Searching for the best lower bound from a fixed number of operators: two lone pairs and one unpaired electron of the radical [O]F

The radical FO (SMILES [O]F). It lies along z. We keep 5 electrons in 6 localized ROHF/cc-pVTZ orbitals of the doublet, and freeze the other 12. Filled in the mean field: 1 = s(O), 2 = px(O). Half filled: 3 = py(O). Empty: 4 = outer px(O), 5 = outer s(O), 6 = outer dxy(O). Outer orbitals lie beyond the valence shells.

Let a_p and b_p remove an up and a down electron from orbital p, and E_pq = a_p†a_q + b_p†b_q. Then H = Σ h_pq E_pq + ½ Σ (pq|rs) (E_pq E_rs − δ_qr E_ps) is defined by these rounded integrals, with h_pq = h_qp and (pq|rs) = (qp|rs) = (rs|pq). Any others are set to zero. That can drop small repulsion integrals, apart from their mean field, which we add to h. With that and the rounding, this H is only a model of the active space. Energies are in millihartree.
h11 = −4117, h22 = −3547, h33 = −3471, h44 = −1808, h55 = −1802, h66 = −1078, h15 = −663, h24 = −757
(11|11) = 848, (11|22) = 777, (11|33) = 765, (11|44) = 586, (11|55) = 669, (11|66) = 746, (22|22) = 820, (22|33) = 727, (22|44) = 611, (22|55) = 620, (22|66) = 743, (33|33) = 798, (33|44) = 557, (33|55) = 614, (33|66) = 730, (44|44) = 514, (44|55) = 509, (44|66) = 558, (55|55) = 576, (55|66) = 594, (66|66) = 754
(12|12) = 150, (13|13) = 145, (14|14) = 35, (15|15) = 123, (16|16) = 72, (23|23) = 39, (24|24) = 142, (25|25) = 39, (26|26) = 116, (34|34) = 15, (35|35) = 50, (36|36) = 109, (45|45) = 79, (46|46) = 25, (56|56) = 20
(11|15) = 193, (11|24) = 201, (22|15) = 163, (22|24) = 214, (33|15) = 181, (33|24) = 191, (44|15) = 102, (44|24) = 127, (55|15) = 126, (55|24) = 128, (66|15) = 139, (66|24) = 164
(12|14) = 42, (12|25) = 10, (12|36) = 112, (12|45) = 90, (13|26) = 113, (13|35) = 54, (13|46) = 27, (14|25) = 32, (14|36) = 29, (14|45) = 12, (15|24) = 109, (16|23) = 51, (16|34) = 16, (16|56) = 9, (23|34) = 15, (23|56) = 9, (25|36) = 7, (25|45) = −9, (26|35) = 33, (26|46) = 23, (34|56) = 15, (35|46) = 28, (36|45) = 68

E₀ is the lowest energy of this finite-basis H for 5 electrons with total spin 1/2. ⟨H⟩ is linear in the moments γ_pq = ⟨E_pq⟩ and Γ(pq|rs) = ⟨E_pq E_rs⟩ − δ_qr γ_ps, the spin-free one- and two-electron reduced density matrices (RDMs). As H is real, we can take the state to be real, with γ_pq = γ_qp and Γ(pq|rs) = Γ(rs|pq) = Γ(qp|sr). Minimizing ⟨H⟩ over all values of the moments that meet a chosen set of necessary conditions is a semidefinite program, and gives a lower bound (the variational 2-RDM method, or bootstrap).

Our operators are the excitations E_pq, the triplet excitations M_pq = √6 b_p†a_q, the singlet pairs S_pq = b_q a_p + b_p a_q, the triplet pairs T_pq = √6 a_q a_p, the hole pairs S† and T†, and c_p = √2 a_p and c†. The square roots only clear fractions. Averaging a state over all directions of its spin leaves γ and Γ unchanged, so we always do so, for trial states too. Then γ and Γ determine the averages of our operators' products. Normal ordering gives
⟨M_pq†M_rs⟩ = 3δ_pr γ_qs − Γ(qp|rs) − 2Γ(qs|rp)
⟨S_pq†S_rs⟩ = Γ(pr|qs) + Γ(ps|qr)
For holes, add 2δ_pq w_rs + 2δ_rs w_pq − δ_ps w_rq − δ_rq w_ps to each Γ(pq|rs), where w = δ − γ.

The N-representability conditions that we impose are:
- Sum rules, two for the number of electrons and one for the total spin: Σ γ_pp = 5, Σ_r Γ(pq|rr) = 4γ_pq and Σ Γ(pq|qp) = −4.
- Box bounds: 0 ≤ γ_pp ≤ 2, 0 ≤ Γ(pp|qq) ≤ 4, and any other γ is within ±1 and Γ within ±2.
- ⟨A†A⟩ ≥ 0 for each single operator A above.
- The square O†O has ⟨O†O⟩ ≥ 0 for every real combination O of the operators in a chosen basis, so that their moment matrix ⟨A†B⟩ is positive semidefinite. It has a block for each type of operator, and the constant 1 counts as type E. Complete blocks give the P (S, T), Q (S†, T†) and G (E, M) conditions.

This H is small enough to diagonalize, so we do that first. To make a trial state, we take the main kets of the exact lowest state, and optimize and round their amplitudes. This trial state, which we don't normalize, gives an upper bound. In its kets, pq creates the singlet pair a_p†b_q† + a_q†b_p†, pp creates a_p†b_p†, and a lone p creates a_p†.
ψ = 100|11 22 3⟩ − 6|11 44 3⟩ − 3|22 55 3⟩ + 2|11 34 2⟩ − 2|11 66 3⟩ − 2|12 33 6⟩ − 2|15 24 3⟩ + 2|22 35 1⟩ + 2|26 33 1⟩ − |11 55 3⟩ + |12 45 3⟩ − |13 22 5⟩ − |22 66 3⟩
Its energy is U ≈ −11558.915, and its correlation energy, counted from its first ket, is 36. The orbitals hold 1.99, 1.99, 1.00, 0.01, 0.01 and 0.00 electrons. By the gap we mean U minus the lower bound, and by a gain or loss a rise or fall of the lower bound. We also solve with complete blocks beforehand, and use that bound and E₀ to judge our progress and decide when to stop.

We start with the operators that come nearest to annihilating ψ, those whose ⟨A†A⟩ in ψ is under 0.1 times its average over all states with this number and spin:
Block E: all but the constant, E11, E22, E31, E32, E33, E41, E42, E43, E51, E52, E53, E61, E62 and E63
Block M: all but M31, M32, M33, M41, M42, M43, M51, M52, M53, M61, M62 and M63
Block S: all but S11, S12, S13, S22 and S23
Block S†: all but S34†, S35†, S36†, S44†, S45†, S46†, S55†, S56† and S66†
Block T: all but T12, T13 and T23
Block T†: all but T34†, T35†, T36†, T45†, T46† and T56†
Block c: c4, c5, c6
Block c†: c1†, c2†
The bound is then −14483.

We may add 14 operators, and want the smallest gap. We first choose them greedily. At each step we look for single operators or small groups that would rule out the current minimizer, and shortlist them, mainly by cheap estimates that use ψ. We try each candidate by solving again, and keep the one that raises the bound most per operator. Those that we show or work through are picked afterwards: the winner, and a sample that favours large gains and violations. Choices are made before rounding, and ties or very near ties are broken arbitrarily. Gains, losses and computed bounds follow from the rounded gaps, so a very small gain or loss shows as zero. Moments, matrix entries, weights and other diagnostics are each rounded from unrounded values, so they can disagree in the last digits, or show as zero when small. Numbers are computed in floating point unless they are called proved. Proved bounds are rounded outwards, and the windows between them come from the printed numbers, as do percentages. By the minimizer we mean the optimal moments, taken near their analytic centre if they aren't unique.

In tables, O combines the new operators, and perhaps some already in the basis, so that its square has a negative average at the minimizer.

Steps 1 to 7, showing only what we keep:
step | gap | add | O | ⟨O†O⟩ | in ψ | gain
1 | 2924 | E62 | E13 + E26 + E62 | −6.0 | 1.8 | 783
2 | 2141 | E51 | E24 + 0.6 E51 | −1.7 | 0.61 | 679
3 | 1462 | M42 | M24 − 0.6 M42 | −5.2 | 1.7 | 387
4 | 1075 | M31 | M26 − 0.8 M31 | −5.5 | 1.8 | 337
5 | 738 | M61 | M16 − 0.6 M61 | −5.1 | 2.1 | 319
6 | 419 | M33 | M24 − 0.8 M33 | −4.8 | 1.8 | 117
7 | 302 | M52 | M25 − 0.6 M52 | −5.2 | 2.1 | 113

The dual solution is a certificate: it writes ⟨H⟩ as the bound plus nonnegative terms, such as weighted squares. A term's slack is its value in ψ, so the slacks add up to the gap and show where the bound, or ψ, falls short. In a tight certificate, an operator's square can therefore have a large weight only if the operator nearly annihilates ψ. A certificate's split into squares isn't unique, so squares that we quote in different places can come from different splits.

Step 8. The gap is 189.3. We try 24 candidates, and show 7.
Slack in each block or other part of the certificate, leaving out any that rounds to zero: box bounds 76, E 59, M 45, S 5, T 3, T† 1.
The off-diagonal moments that lower the minimizer's energy most, relative to ψ, are Γ(13|26) = −0.40 (−0.06 in ψ; coefficient 226 in ⟨H⟩, counting every term with this moment), Γ(14|14) = −2 (0.00 in ψ; coefficient 35 in ⟨H⟩), Γ(16|34) = −2 (0.00 in ψ; coefficient 32 in ⟨H⟩) and Γ(15|24) = −0.32 (−0.10 in ψ; coefficient 218 in ⟨H⟩).
add | O | ⟨O†O⟩ | in ψ | gain
E41 | E14 + 0.6 E41 | −1.7 | 0.71 | 69.6
M41 | M14 − 0.6 M41 | −5.1 | 2.1 | 78.7
S11 | S44 + 0.6 S11 | −3.3 | 1.4 | 69.5
S36† | S12† + 0.3 S36† | −0.10 | 0.061 | 7.2
S44† | S11† + 0.6 S44† | −3.4 | 1.4 | 64.9
S46† | S13† + 0.5 S46† | −0.80 | 0.50 | 5.9
T13 | T46 − 0.6 T13 | −2.0 | 1.1 | 5.0
We keep M41, which moves an electron from s(O) to outer px(O) and flips its spin.

If a square averages to −v at the minimizer, forcing it up to zero should raise the bound by about kv²/2, where k is its stiffness. A new operator often gains more than that, since it allows other squares too. One extra solve gives the stiffness of every square: 1/k = gᵀ(∇²Φ)⁻¹g, where g is the gradient of that average with respect to the independent moments, and Φ = −μ Σ log det is the interior-point solver's barrier, summed over the blocks and scalar inequalities, at the central path's point with μ = gap/200. These estimates can be a poor guide, so we leave them out at steps where box bounds account for much of the gap, and out of a step's table, or its set of worked examples, if that has an estimate far above the gap.

Step 9. The gap is 110.6. We try 25 candidates, and show 10.
Terms with most slack, taking at most one from each block: the square of E13 + 0.68 E26 + 0.26 E62 + 0.22 E35 + … with weight 334 has 32; the square of M34 + 0.85 M16 − 0.18 M56 − 0.18 M61 + … with weight 78 has 15.
Off the diagonal, the energy is lowered most by Γ(13|26) = −0.40 (−0.06 in ψ; coefficient 226 in ⟨H⟩), Γ(15|24) = −0.31 (−0.10 in ψ; coefficient 218 in ⟨H⟩), Γ(14|36) = −0.52 (0.00 in ψ; coefficient 58 in ⟨H⟩) and Γ(24|24) = −0.28 (−0.12 in ψ; coefficient 142 in ⟨H⟩).
The minimizer has γ33 = 1.10 (1.00 in ψ) and Γ(22|22) = 1.75 (1.98 in ψ). For A = S33†, B = S22†, C = S24† and D = S66†,
⟨A†A⟩ = 4 − 4γ33 + 2Γ(33|33) = 0.0212
⟨A†B⟩ = 2Γ(23|23) = −0.0221, ⟨B†B⟩ = 4 − 4γ22 + 2Γ(22|22) = 0.050
⟨A†C⟩ = 2Γ(23|43) = −0.018, ⟨B†C⟩ = −2γ24 + 2Γ(22|24) = −0.020, ⟨C†C⟩ = 2 − γ22 − γ44 + Γ(22|44) + Γ(24|42) = 0.10
⟨A†D⟩ = 2Γ(36|36) = −0.086, ⟨B†D⟩ = 2Γ(26|26) = −0.231, ⟨C†D⟩ = 2Γ(26|46) = 0.00, ⟨D†D⟩ = 4 − 4γ66 + 2Γ(66|66) = 3.98
So O = A + 0.8B + 0.3C + 0.07D has ⟨O†O⟩ = −0.012, against 0.021 in ψ.
Adding S66† would give the enlarged matrix the lowest eigenvalue −0.010, whose eigenvector's square has stiffness 2500, which suggests a gain of 0.1. It gains 0.6.
Other candidates:
add | lowest eigenvector of the enlarged matrix | eigenvalue −v | eigenvector's square in ψ | k | kv²/2 | gain
E31 | 0.8 E26 + 0.4 E35 + 0.4 E31 + 0.05 E62 + … | −0.17 | 0.093 | 1400 | 20 | 42.3
E42 | 0.7 E15 + 0.6 E24 + 0.2 E42 + 0.2 E51 + … | −0.082 | 0.062 | 7300 | 25 | 25.8
E63 | 0.9 E14 + 0.4 E63 + 0.08 E36 + 0.05 E12 + … | −0.20 | 0.14 | 300 | 6.0 | 12.3
M32 | M16 − 0.2 M32 − 0.1 M23 + 0.04 M34 + … | −0.17 | 0.13 | 1100 | 16 | 30.6
M62 | 0.8 M26 + 0.6 M13 + 0.1 M35 − 0.08 M62 + … | −0.033 | 0.041 | 1300 | 0.7 | 3.1
M63 | 0.9 M36 + 0.3 M12 + 0.3 M25 − 0.05 M63 + … | −0.0074 | 0.010 | 6600 | 0.2 | 0.9
S12 | 0.9 S36 + 0.4 S45 + 0.2 S12 + 0.1 S14 + … | −0.072 | 0.047 | 4600 | 12 | 22.9
S36† | 0.9 S12† + 0.3 S36† + 0.09 S14† + 0.05 S25† | −0.095 | 0.068 | 1400 | 6.3 | 7.8
T35† | T13† + 0.09 T35† + 0.04 T26† | −0.022 | 0.022 | 3500 | 0.8 | 2.6
We keep E31, which moves an electron from s(O) to py(O). To see why E26 and E31 go together, note that E26|26 33 1⟩ = −2 E31|11 22 3⟩ and E26|12 33 6⟩ = E31|11 22 3⟩. In ψ, |26 33 1⟩, |12 33 6⟩ and |11 22 3⟩ have amplitudes 2, −2 and 100, so they cancel in E26 + 0.06 E31. Its square averages to 0.00082 in ψ, against 0.0043 for E26 alone. The new certificate has E31 in the square of E26 + 0.44 E35 + 0.33 E13 + 0.12 E31 + …, with weight 641, and its cross terms with E31 supply 156 of the coefficient 226 of Γ(13|26) in ⟨H⟩.

Step 10. The gap is 68.3. We try 27 candidates, and show 9.
Slack by part: E 25, M 37, S 3, S† 1, T 2.
Terms with most slack: the square of E15 + 0.88 E24 + 0.22 E51 − 0.15 E44 + … with weight 277 has 18; the square of M34 + 0.86 M16 − 0.15 M61 − 0.1 M23 + … with weight 92 has 13.
Off the diagonal, the energy is lowered most by Γ(15|24) = −0.27 (−0.10 in ψ; coefficient 218 in ⟨H⟩), Γ(14|36) = −0.48 (0.00 in ψ; coefficient 58 in ⟨H⟩), Γ(24|24) = −0.26 (−0.12 in ψ; coefficient 142 in ⟨H⟩) and Γ(15|15) = −0.20 (−0.06 in ψ; coefficient 123 in ⟨H⟩).
The minimizer has γ33 = 1.09 (1.00 in ψ) and Γ(15|15) = −0.20 (−0.06 in ψ; coefficient 123 in ⟨H⟩). For A = S11†, B = S33† and C = S55†,
⟨A†A⟩ = 4 − 4γ11 + 2Γ(11|11) = 0.025
⟨A†B⟩ = 2Γ(13|13) = −0.022, ⟨B†B⟩ = 4 − 4γ33 + 2Γ(33|33) = 0.04
⟨A†C⟩ = 2Γ(15|15) = −0.40, ⟨B†C⟩ = 2Γ(35|35) = −0.09, ⟨C†C⟩ = 4 − 4γ55 + 2Γ(55|55) = 3.95
So O = A + 0.5B + 0.1C has ⟨O†O⟩ = −0.037, against 0.020 in ψ.
Adding S55† would give eigenvalue −0.034 and stiffness 2500, so we expect 1.4. It gains 1.7.
Other candidates:
add | eigenvector | −v | in ψ | k | kv²/2 | gain
E42 | 0.7 E15 + 0.7 E24 + 0.2 E42 + 0.2 E51 + … | −0.069 | 0.046 | 7800 | 19 | 20.2
E63 | 0.9 E14 + 0.4 E63 + 0.2 E25 + 0.08 E36 + … | −0.19 | 0.13 | 220 | 4.0 | 11.0
M32 | 0.9 M16 + 0.3 M34 − 0.2 M23 − 0.07 M32 + … | −0.011 | 0.028 | 13000 | 0.8 | 1.0
M43 | M16 − 0.2 M43 + 0.1 M34 − 0.1 M23 + … | −0.15 | 0.15 | 580 | 6.5 | 10.6
M62 | 0.8 M26 + 0.5 M13 + 0.3 M35 − 0.09 M62 + … | −0.048 | 0.055 | 1200 | 1.4 | 3.9
S22 | 0.7 S66 + 0.6 S44 + 0.2 S33 + 0.2 S22 + … | −0.060 | 0.037 | 1400 | 2.5 | 4.3
S35† | 0.9 S13† + 0.3 S26† + 0.1 S35† | −0.019 | 0.014 | 6500 | 1.2 | 2.0
T46† | T13† + 0.1 T46† + 0.06 T26† | −0.045 | 0.094 | 320 | 0.3 | 0.6
We keep E42, which moves an electron from px(O) to outer px(O). Note that E15|15 24 3⟩ = 2 E42|11 22 3⟩ and E15|12 45 3⟩ = −E42|11 22 3⟩. In ψ, |15 24 3⟩, |12 45 3⟩ and |11 22 3⟩ have amplitudes −2, 1 and 100, so they cancel in E15 + 0.05 E42. Its square averages to 0.0019 in ψ, against 0.0068 for E15 alone. The new certificate has E42 in the square of E15 + 0.62 E24 + 0.13 E51 + 0.11 E42 + …, with weight 398, and its cross terms with E42 supply 87 of the coefficient 218 of Γ(15|24) in ⟨H⟩.

Steps 11 to 14, showing only what we keep:
step | gap | add | O | ⟨O†O⟩ | in ψ | gain
11 | 48.1 | E63 | E14 + 0.4 E63 | −0.18 | 0.16 | 7.4
12 | 40.7 | M51 | M15 − 0.1 M51 | −0.038 | 0.033 | 6.1
13 | 34.6 | S12 | S36 + 0.1 S12 | −0.012 | 0.011 | 3.6
14 | 31.0 | S22 | S44 + S66 + 0.2 S22 | −0.056 | 0.058 | 3.6

With 14 operators added, the bound is −11586.32 and the gap is 27.40.

Later choices can make earlier ones redundant, so we next try swaps. We take out each of the added operators in turn, try up to 20 likely others in its place, and list the best of them. For up to seven rounds we make the best swap, unless it gains very little. After the first round, a table may show only the best swap and a random sample of the others.

Swap 1. The gap is 27.40.
Slack by part: single operators 0.2, E 8.4, M 12.0, S 4.3, S† 0.6, T 1.9.
Terms with most slack: the square of M16 + 0.28 M34 + 0.23 M56 − 0.12 M23 + … with weight 197 has 5; the square of E26 + 0.52 E35 + 0.46 E13 + 0.12 E31 + … with weight 431 has 3.3; the square of S36 + 0.27 S14 + 0.21 S45 − 0.16 S25 + … with weight 413 has 2.0.
take out | gap without it | put in | gap then
E31 | 48.4 | M32 | 33.3
E42 | 45.6 | S11 | 42.6
E51 | 40.2 | S11 | 36.4
E62 | 37.9 | M32 | 31.7
E63 | 34.3 | M43 | 27.51
M31 | 29.07 | M32 | 24.74
M33 | 89.1 | E32 | 30.5
M41 | 106.2 | S11 | 37.5
M42 | 30.5 | M32 | 26.67
M51 | 32.3 | S11 | 25.85
M52 | 33.5 | E53 | 28.11
M61 | 165.6 | S11 | 25.34
S12 | 32.8 | M32 | 28.28
S22 | 31.0 | M62 | 27.78
Without M31, the minimizer has Γ(16|16) = −0.12 (−0.02 in ψ; coefficient 72 in ⟨H⟩) and Γ(16|23) = −0.10 (0.00 in ψ; coefficient 102 in ⟨H⟩). For A = M16, B = M32 and C = M61,
⟨A†A⟩ = 3γ66 − 2Γ(11|66) − Γ(16|61) = 0.024
⟨A†B⟩ = −2Γ(13|26) − Γ(16|23) = 0.25, ⟨B†B⟩ = 3γ22 − 2Γ(22|33) − Γ(23|32) = 2.84
⟨A†C⟩ = −3Γ(16|16) = 0.35, ⟨B†C⟩ = −2Γ(12|36) − Γ(16|32) = 0.03, ⟨C†C⟩ = 3γ11 − 2Γ(11|66) − Γ(16|61) = 5.95
So O = A − 0.1B − 0.06C has ⟨O†O⟩ = −0.018, against 0.026 in ψ.
We swap M31 for M32.

Swap 2. The gap is 24.74.
take out | gap without it | put in | gap then
E51 | 37.0 | E53 | 34.1
E62 | 31.7 | E53 | 26.60
E63 | 34.0 | M43 | 23.96
M42 | 27.01 | E53 | 24.71
M51 | 29.71 | S11 | 25.02
S22 | 32.5 | M62 | 27.59
Without E63, the minimizer has Γ(14|36) = −0.41 (0.00 in ψ; coefficient 58 in ⟨H⟩), γ33 = 1.06, γ66 = 0.007, Γ(11|66) = 0.001, Γ(16|34) = 0.21, Γ(16|61) = −0.001, Γ(33|44) = 0.00 and Γ(34|43) = 0.00. For O = M16 − 0.2 M43,
⟨O†O⟩ = [3γ66 − 2Γ(11|66) − Γ(16|61)] + 0.04[3γ33 − 2Γ(33|44) − Γ(34|43)] + 0.4[2Γ(14|36) + Γ(16|34)] = 0.020 + 0.127 − 0.244 = −0.097, against 0.12 in ψ.
We swap E63 for M43.

Swap 3. The gap is 23.96.
Off the diagonal, the energy is lowered most by γ15 = 0.002 (−0.009 in ψ; coefficient −1326 in ⟨H⟩), Γ(16|23) = −0.10 (0.00 in ψ; coefficient 102 in ⟨H⟩), Γ(26|26) = −0.11 (−0.04 in ψ; coefficient 116 in ⟨H⟩) and Γ(13|35) = −0.11 (−0.04 in ψ; coefficient 108 in ⟨H⟩).
take out | gap without it | put in | gap then
E31 | 31.1 | E53 | 27.03
E42 | 41.4 | E53 | 39.4
E51 | 36.3 | E53 | 32.9
E62 | 69.2 | E53 | 25.30
M32 | 29.59 | S11 | 26.67
M33 | 36.4 | E32 | 28.27
M41 | 100.0 | E41 | 27.12
M42 | 26.37 | E53 | 24.33
M43 | 34.0 | E63 | 24.74
M51 | 29.20 | S11 | 24.71
M52 | 58.5 | M63 | 28.31
M61 | 165.4 | S11 | 23.90
S12 | 33.0 | E32 | 26.71
S22 | 32.5 | M62 | 26.73
These swaps would gain very little, if anything, so we stop.

A greedy search favours the blocks that it has already opened. So for each block that lacks more than 6 operators at the start, we also try filling it first, and using the others only once it stops gaining. In both stages we undo any last steps that gain little per operator. These are the operators picked, with the gap after each:
Block E first: E62 → 2141; E51 → 1462; E41 → 1155; E61 → 857; E42 → 559; E31 → 319; E32 → 162.7; E52 → 57.2; E53 → 52.3; E63 → 49.8; E43 → 48.4; S22 → 40.9; S12 → 34.7; S11 → 25.93.
Block M first: M52 → 2220; M32 → 1548; M42 → 1218; M61 → 912; M62 → 641; M51 → 411; M33 → 200.4; M41 → 108.7; M43 → 92.4; M63 → 90.1; M53 → 88.3; E42 → 59.9; E51 → 46.8; E62 → 36.5.
Block S† first: S36† → 2520; S55† → 2154; S66† → 1796; S44† → 1459; S45† → 1205; S35† → 997; S46† → 874; S34† → 817; S56† → 762; T12 → 259.8; E63 → 123.1; E42 → 88.5; E31 and E62 → 45.8.
We also try a beam search, with a tighter shortlist. It extends each basis by only its most promising candidates, and keeps the best four such bases of each size, counting those with equal gaps as one. It picks these, with the gap after each: E62 → 2141; E42 → 1479; S11 → 995; S12 → 622; S13 → 294.5; M52 → 188.5; E43 → 93.7; E31 → 74.4; S22 → 54.3; E51 → 42.7; E32 → 30.4; E53 → 28.34; E63 → 24.98; M32 → 22.98.

We can also work downwards, by completing blocks and then repeatedly dropping the new operators that the certificate needs least, until few enough are left:
blocks completed | new operators | gap with them all | left after pruning | gap
all | 57 | 12.30 | E31, E32, E42, E51, E53, E62, E63, S11, S12, S13, S22, S36†, S44†, S45† | 19.68
We also try completing block E, but even that doesn't beat the greedy choice, so we don't prune it.

The best choice that we kept is E31, E32, E42, E51, E53, E62, E63, S11, S12, S13, S22, S36†, S44† and S45†, with a gap of 19.68 against the greedy 27.40. It has 7 operators in common with the greedy choice.

Completing every block, which gives all of P, Q and G, would leave a gap of 12.30. Adding the T1 and T2 conditions as well, ⟨O†O + OO†⟩ ≥ 0 for every cubic O, would leave 3.16.

The sum-of-squares certificate for the conditions that we chose, rounded to rational numbers and verified in exact arithmetic, proves E₀ ≥ −11578.60. These are some of its main squares:
weight | operator | slack
513 | E26 + 0.48 E35 + 0.3 E13 − 0.18 E46 + … | 1.7
404 | E15 + 0.65 E24 + 0.11 E42 + 0.09 E51 + … | 1.6
359 | S66 + 0.13 S44 + 0.12 S55 − 0.07 S24 + … | 2.3
251 | S12† + 0.1 S36† + 0.05 S45† + 0.03 S14† + … | 0.5
150 | S55 + 0.41 S44 − 0.08 S15 + 0.07 S24 + … | 0.8
117 | S22† + 0.18 S11† + 0.16 S15† + 0.11 S24† + … | 0.5
Since E26 takes an electron from the nearly empty outer dxy(O), it nearly annihilates ψ, and its square averages to only 0.0043 there.
Since E15 takes an electron from the nearly empty outer s(O), it nearly annihilates ψ, and its square averages to only 0.0068 there.
Note that S12†|12 33 6⟩ = 2 S36†|11 22 3⟩ and S12†|26 33 1⟩ = −S36†|11 22 3⟩. In ψ, |12 33 6⟩, |26 33 1⟩ and |11 22 3⟩ have amplitudes −2, 2 and 100, so they cancel in S12† + 0.06 S36†. Its square averages to 0.0032 in ψ, against 0.0067 for S12† alone.

With the trial state, we have proved −11578.60 ≤ E₀ ≤ −11558.91, a window of 19.69, or 55% of ψ's correlation energy. Our earlier diagonalization gave E₀ ≈ −11560.62, so the lower bound is off by 17.98 and the upper by 1.71.